Lowest level of a polyomino of 13 squares with repulsive, hard and free walls

· · · A · ·
· · B C D ·
E F G H I ·
J · · K L M

In the union of these 13 unit squares, a particle has the energy ∫|∇ψ|² + ∮αψ², so that ∂ψ/∂n + αψ = 0 on the boundary. Here α = 0 (free, or Neumann) along the left of A; α = ∞ (hard, ψ = 0) along the left of B and the bottom of KLM; and α = 5 on every other wall. Bound the lowest eigenvalue λ, in the continuum. Which shared edges matter most to the lower bound?

Bounds are rounded outwards (lower ones down, upper ones up). Gaps and losses come from the printed bounds.

Along a straight run of squares, the energy per unit probability is at least the lowest level of an interval with the same length and end coefficients.

direction | runs | length | α at the ends | level ≥
along x | A | 1 | 0, 5 | 1.726
along x | BCD | 3 | 5, ∞ | 0.965
along x | EFGHI | 5 | 5, 5 | 0.338
along x | J | 1 | 5, 5 | 5.218
along x | KLM | 3 | 5, 5 | 0.856
along y | ACHK | 4 | 5, ∞ | 0.559
along y | BG, EJ | 2 | 5, 5 | 1.726
along y | DIL | 3 | 5, ∞ | 0.965
along y | F | 1 | 5, 5 | 5.218
along y | M | 1 | 5, ∞ | 7.041

No square's two runs are cheaper than H's, so slicing gives λ ≥ 0.897.

From above, try a piecewise bilinear ψ with these corner values:

 ·  ·  ·  2  0  ·  ·
 ·  ·  0  7  5  1  ·
 0  0  0 16 18  4  ·
 0  0  1  5 14  3  0
 0  0  ·  0  0  0  0

Summed over A to M, ∫|∇ψ|² = (174 + 996 + 742 + 970 + 0 + 4 + 894 + 568 + 984 + 0 + 744 + 736 + 36)/6 = 3424/3 and ∫ψ² = (528 + 1668 + 5128 + 2224 + 0 + 4 + 1500 + 6592 + 3912 + 0 + 1164 + 988 + 36)/36 = 5936/9. The integral of ψ² is 233/3 where α = 5. So λ ≤ 13767/5936 ≤ 2.320.

Hersch's method gives each shared edge its own number p, and adds p∫ψ² over that edge to the energy on one side and −p∫ψ² on the other, which changes nothing in total. Each square then separates into intervals with these Robin coefficients at their ends (α at walls), and λ is at least the lowest square's level. The table gives each interval's two coefficients and its ground state, with rounded constants and coordinates measured within the square, and adds up the exact levels, each rounded down.

square | x ends: ground state | y ends: ground state | level ≥
A | (0, 5): cos(1.31x) | (−0.78, 5): sin(0.364(1−y) + 0.073) | 1.726 + 0.132 = 1.858
B | (∞, −0.82): sin(0.722x) | (−0.23, 5): sin(1.15(1−y) + 0.23) | 0.520 + 1.316 = 1.836
C | (0.82, 0.71): cos(1.16x − 0.61) | (−0.1, 0.78): cos(0.698y + 0.14) | 1.351 + 0.487 = 1.838
D | (−0.71, 5): sin(0.549(1−x) + 0.11) | (−0.11, 5): sin(1.24(1−y) + 0.24) | 0.300 + 1.535 = 1.835
E | (5, −1.51): sinh(1.41x + 0.29) | (1.88, 5): sin(1.96(1−y) + 0.37) | −1.998 + 3.846 = 1.848
F | (1.51, −1.82): cosh(1.83x + 1.2) | (5, 5): sin(2.28y + 0.43) | −3.346 + 5.218 = 1.872
G | (1.82, −0.76): sinh(0.490x + 0.28) | (5, 0.23): sin(1.45y + 0.28) | −0.240 + 2.093 = 1.853
H | (0.76, 0.29): cos(0.962x − 0.67) | (1.11, 0.1): cos(0.961y − 0.86) | 0.924 + 0.923 = 1.847
I | (−0.29, 5): sin(1.10(1−x) + 0.22) | (0.62, 0.11): cos(0.798y − 0.66) | 1.201 + 0.636 = 1.837
J | (5, 5): sin(2.28x + 0.43) | (5, −1.88): sinh(1.84y + 0.39) | 5.218 − 3.372 = 1.846
K | (5, 0.29): sin(1.48x + 0.29) | (∞, −1.11): sinh(0.581y) | 2.182 − 0.338 = 1.844
L | (−0.29, 2.29): sin(0.885(1−x) + 0.37) | (∞, −0.62): sin(1.03y) | 0.783 + 1.057 = 1.840
M | (−2.29, 5): sinh(2.27(1−x) + 0.49) | (∞, 5): sin(2.65y) | −5.162 + 7.041 = 1.879

Hence λ ≥ 1.835, set by D. Subdividing tightens this. Each row below uses the optimal p on its grid for the lower bound, and Rayleigh–Ritz with piecewise biquadratic functions for the upper one. Graded parts grow as 1:3:5:… from both ends.

parts per side | numbers p | functions | lower | upper | gap/upper | time
1 | 15 | 65 | 1.843 | 1.967 | 6.3% | 9 ms
2 equal | 82 | 235 | 1.894 | 1.951 | 2.9% | 40 ms
4 graded | 372 | 887 | 1.924 | 1.943 | 0.98% | 50 ms
8 graded | 1576 | 3439 | 1.9345 | 1.9404 | 0.30% | 0.2 s
16 graded | 6480 | 13535 | 1.9378 | 1.9398 | 0.10% | 0.8 s

The undivided squares give 1.843 with optimal p. Here one edge at a time is held at p = 0, a plain Neumann cut, and the others are re-optimized.

edge | size of its best p | λ ≥ | loss
H–K | 1.11 | 1.635 | 0.208
A–C | 0.79 | 1.668 | 0.175
B–C | 0.82 | 1.669 | 0.174
C–D | 0.70 | 1.694 | 0.149
G–H | 0.77 | 1.698 | 0.145
F–G | 1.83 | 1.764 | 0.079
L–M | 2.30 | 1.789 | 0.054
I–L | 0.62 | 1.793 | 0.050
H–I | 0.29 | 1.808 | 0.035
B–G | 0.23 | 1.834 | 0.009
K–L | 0.28 | 1.838 | 0.005
C–H | 0.09 | 1.839 | 0.004
D–I | 0.11 | 1.841 | 0.002
E–F | 1.51 | 1.842 | 0.001

No other edge costs more than the last row. The largest p, 2.30 at L–M, isn't the most needed: its two squares hold 3.9% of the best trial state, and those of H–K hold 32%.